Weighted cluster bounds for the spinless t–V model on a two-dimensional net with hexagons and four sites per cell at n = 1/2

Spinless fermions move on an infinite two-dimensional lattice with sites A, B, C and D in each cell. Each cell's bonds, with the far end's cell offset in brackets, are of three types:
  α: A–D, A–D(1,1)
  β: B–C, C–B(1,1)
  γ: B–D, A–B(1,0)
Coordination numbers are 3 for A and D, 4 for B, and 2 for C.

  H = Σ_bonds [−t T_ij + V q_i q_j],

with T_ij = c†_i c_j + h.c. and q_i = n_i − ½. Here t = 1 and V = −1. There are n = 1/2 fermions per site, or 2 per cell, and e is the ground-state energy per site. How well do clusters of 2 to 14 sites bound e from below?

Bounds are rounded outwards (lower ones down, upper ones up). Unless stated otherwise, gaps and percentages come from the printed numbers.

Single bonds. First write H as a sum of two-site operators h.
  α, 2 per cell (1 = A, 2 = D): h = −T_12 − q_1 q_2. With N = 0 to 2 fermions the lowest levels are −0.25, −0.75 and −0.25.
  β, 2 per cell (1 = B, 2 = C): the same h as α.
  γ, 2 per cell (1 = B, 2 = D): the same h as α.
The minima add, so e ≥ [2 × (−0.75) + 2 × (−0.75) + 2 × (−0.75)]/4 = −1.1250.

Upper bounds come from trial states. Uncorrelated sites, filled at random, have energy 0. A Hartree–Fock state with about equal densities on equivalent sites gives e ≤ −0.6584. Separate strips holding 11/12 of the bonds, in matrix-product states of bond dimension 50, give e ≤ −0.6439. A gap is the distance from a lower bound to −0.6584, relative to the energy 0.6584 gained over the uncorrelated sites.

Anderson's clusters. Averaging a ground state over the lattice's symmetries keeps its energy and gives equivalent terms equal means. The equivalent sites are A ~ D. So if a cluster operator h has the same total coefficient, for each type of term, as one cell of H, then 4e = ⟨h⟩, which is at least the lowest level λ of h over all sectors of particle number. Particle–hole symmetry makes a chemical potential unnecessary. A cluster's means refer to the lowest state of h, or to a mixture if there are several. Several clusters (I, II, …) may share h, and then their λ add. In equal sharing, each of them counts once for every symmetric copy that it has per cell. The table gives the lower bound on e when each total is shared equally, and when the shares are optimized. Sites are named by position, so B10 is site B of cell (1,0).
row | sites | shape | bonds | largest sector | equal weights | optimized | gap | seconds
(a) | A00 B10 C10; A00 D00 D11 | path; path | 1β 1γ; 2α | 3 | −0.8897 | −0.8897 | 35% | <0.1
(b) | A00 B00 D00; B00 C00 B11 | path; path | 1α 1γ; 2β | 3 | −0.8897 | −0.8897 | 35% | <0.1
(c) | A00 B00 C00 D00 | path | 1α 1β 1γ | 6 | −0.9099 | −0.9099 | 38% | <0.1
(d) | A00 B00 C00 D00 D11 | path | 2α 1β 1γ | 10 | −0.8661 | −0.8621 | 31% | <0.1
(e) | A00 C00 A11 B11 D11 | tree | 2α 1β 1γ | 10 | −0.8336 | −0.8336 | 27% | <0.1
(f) | A00 B00 C00 D00 B11 D11 | 6-ring | 2α 2β 2γ | 20 | −0.8524 | −0.8524 | 29% | <0.1
(g) | A00 B00 C00 A11 B11 D11 | tree | 2α 2β 1γ | 20 | −0.7983 | −0.7920 | 20% | <0.1
(h) | A00 B00 C00 D00 B11 C11 D11 | 6-ring, one dangling site | 2α 3β 2γ | 35 | −0.8097 | −0.7882 | 20% | <0.1
(i) | A00 C00 A01 A11 B11 C11 D11 | tree | 2α 2β 2γ | 35 | −0.7324 | −0.7239 | 9.9% | <0.1
(j) | A00 A10 B10 C10 D10 A11 B21 D21 | 6-ring, two dangling sites | 2α 2β 4γ | 70 | −0.7912 | −0.7905 | 20% | <0.1
(k) | A00 B00 C00 A01 A11 B11 C11 D11 | tree | 2α 3β 2γ | 70 | −0.7628 | −0.7207 | 9.5% | 0.1
(l) | A00 A10 B10 C10 D10 A11 D11 B21 D21 | two 6-rings | 4α 2β 4γ | 126 | −0.7870 | −0.7870 | 20% | <0.1
(m) | A00 D00 B10 C10 A11 B11 D11 B21 D22 | 6-ring, three dangling sites | 4α 2β 3γ | 126 | −0.7942 | −0.7816 | 19% | <0.1
(n) | A00 A10 B10 C10 D10 A11 D11 B21 C21 D21 | two 6-rings, one dangling site | 4α 3β 4γ | 252 | −0.7513 | −0.7335 | 11% | 0.2
(o) | A00 C00 A01 A11 B11 C11 D11 A22 B22 D22 | 6-ring, four dangling sites | 4α 3β 3γ | 252 | −0.7412 | −0.7117 | 8.1% | 0.4
(p) | A00 C00 B10 C10 A11 B11 C11 D11 B21 C21 B22 D22 | two 6-rings, two dangling sites | 3α 6β 4γ | 924 | −0.7695 | −0.7395 | 12% | 0.6
(q) | A00 B00 C00 A01 A11 B11 C11 D11 B21 A22 B22 D22 | 6-ring, six dangling sites | 4α 4β 4γ | 924 | −0.7742 | −0.7092 | 7.7% | 1
(r) | A00 B00 C00 D00 A01 B10 C10 A11 B11 C11 D11 B21 B22 D22 | three 6-rings, one dangling site | 4α 6β 6γ | 3432 | −0.7540 | −0.7005 | 6.4% | 4
(s) | A00 B00 C00 A01 A11 B11 C11 D11 A12 B21 A22 B22 C22 D22 | 6-ring, eight dangling sites | 4α 5β 5γ | 3432 | −0.7471 | −0.7048 | 7.0% | 9
With equal weights (c), (f), (h), (j), (k), (l), (m), (n), (o), (p), (q), (r) and (s) each lose to some smaller cluster. Optimized, (i) with 7 sites beats every equal-weight row. At equal size, optimized (g) beats (f), (i) beats (h), (k) beats (j), (m) beats (l), (o) beats (n) and (q) beats (p) despite having fewer bonds.

Number the sites as listed, from 1. Row (d) has bonds α 14 15, β 23, γ 24. Its optimized weights round to
  h = −1.26 T_14 − 0.74 T_15 − 2 T_23 − 2 T_24 − 1.27 q_1 q_4 − 0.73 q_1 q_5 − 2 q_2 q_3 − 2 q_2 q_4.
With 0, 1, 2, … fermions the lowest levels are about −1.50, −2.91, −3.448, −3.448, −2.91, −1.50. The proved minimum gives e ≥ −3.4485/4 ≥ −0.8622. A separate certificate, not shown, has less rounded coefficients, and its own minimum over all particle numbers gives −0.8621.

Row (g) has bonds α 16 46, β 23 35, γ 56. Its optimized weights round to
  h = −2(T_16 + T_46)/2 − 0.74 T_23 − 1.26 T_35 − 2 T_56 − 2(q_1 q_6 + q_4 q_6)/2 − 0.87 q_2 q_3 − 1.13 q_3 q_5 − 2 q_5 q_6.
The levels are about −1.50, −2.72, −3.168, −3.138, −3.168, −2.72, −1.50. The proved minimum gives e ≥ −3.1680/4 = −0.7920.

Row (k) has bonds α 18 58, β 23 36 67, γ 46 68. In its certificate, h is the sum over rows of the coefficient times the average of the operators.
operators | equal share | mean at equal shares (uncertified) | optimized coefficient, rounded
T_ij on β bonds, total −2:
  T_23 | 1/3 | 0.91 | −0.13
  T_36 | 1/3 | 0.38 | −0.96
  T_67 | 1/3 | 0.50 | −0.91
T_ij on γ bonds, total −2:
  T_46 | 1/2 | 0.65 | −0.65
  T_68 | 1/2 | 0.37 | −1.35
q_i q_j on β bonds, total −2:
  q_2 q_3 | 1/3 | −0.21 | −0.28
  q_3 q_6 | 1/3 | −0.02 | −0.89
  q_6 q_7 | 1/3 | −0.04 | −0.83
q_i q_j on γ bonds, total −2:
  q_4 q_6 | 1/2 | −0.09 | −0.57
  q_6 q_8 | 1/2 | −0.01 | −1.43
The terms that leave no choice add −2(T_18 + T_58)/2 − 2(q_1 q_8 + q_5 q_8)/2.
The levels are about −1.50, −2.49, −2.884, −2.882, −2.875, −2.882, −2.884, −2.49, −1.50. The proved minimum gives e ≥ −2.8843/4 ≥ −0.7211. A separate certificate with less rounded coefficients gives −0.7207. Equal weights let ⟨T_23⟩ exceed ⟨T_36⟩ by 0.53, and the optimum brings both to about 0.54.

Reweighting (k) gains 0.0421, or 40% of its gap at equal weights. By the unrounded bounds of separate runs, reweighting only T_ij gives 97% of that gain and only q_i q_j gives 76%.

The gap 0.0623 of (k) splits among the terms of H by the difference of their uncertified means:
term | coefficient per site | mean in the bound | in the best trial state | part of the gap
T_ij on α bonds | −0.5 | 0.6220 | 0.5564 | 0.033
T_ij on β bonds | −0.5 | 0.5390 | 0.5428 | −0.002
T_ij on γ bonds | −0.5 | 0.4248 | 0.4111 | 0.007
q_i q_j on α bonds | −0.5 | −0.0787 | −0.0774 | −0.001
q_i q_j on β bonds | −0.5 | −0.0484 | −0.0737 | 0.013
q_i q_j on γ bonds | −0.5 | −0.0174 | −0.0423 | 0.012

Result: −0.7005 ≤ e ≤ −0.6584, a gap of 6.4%. The lower bound comes from row (r), by a separate certificate that is not shown.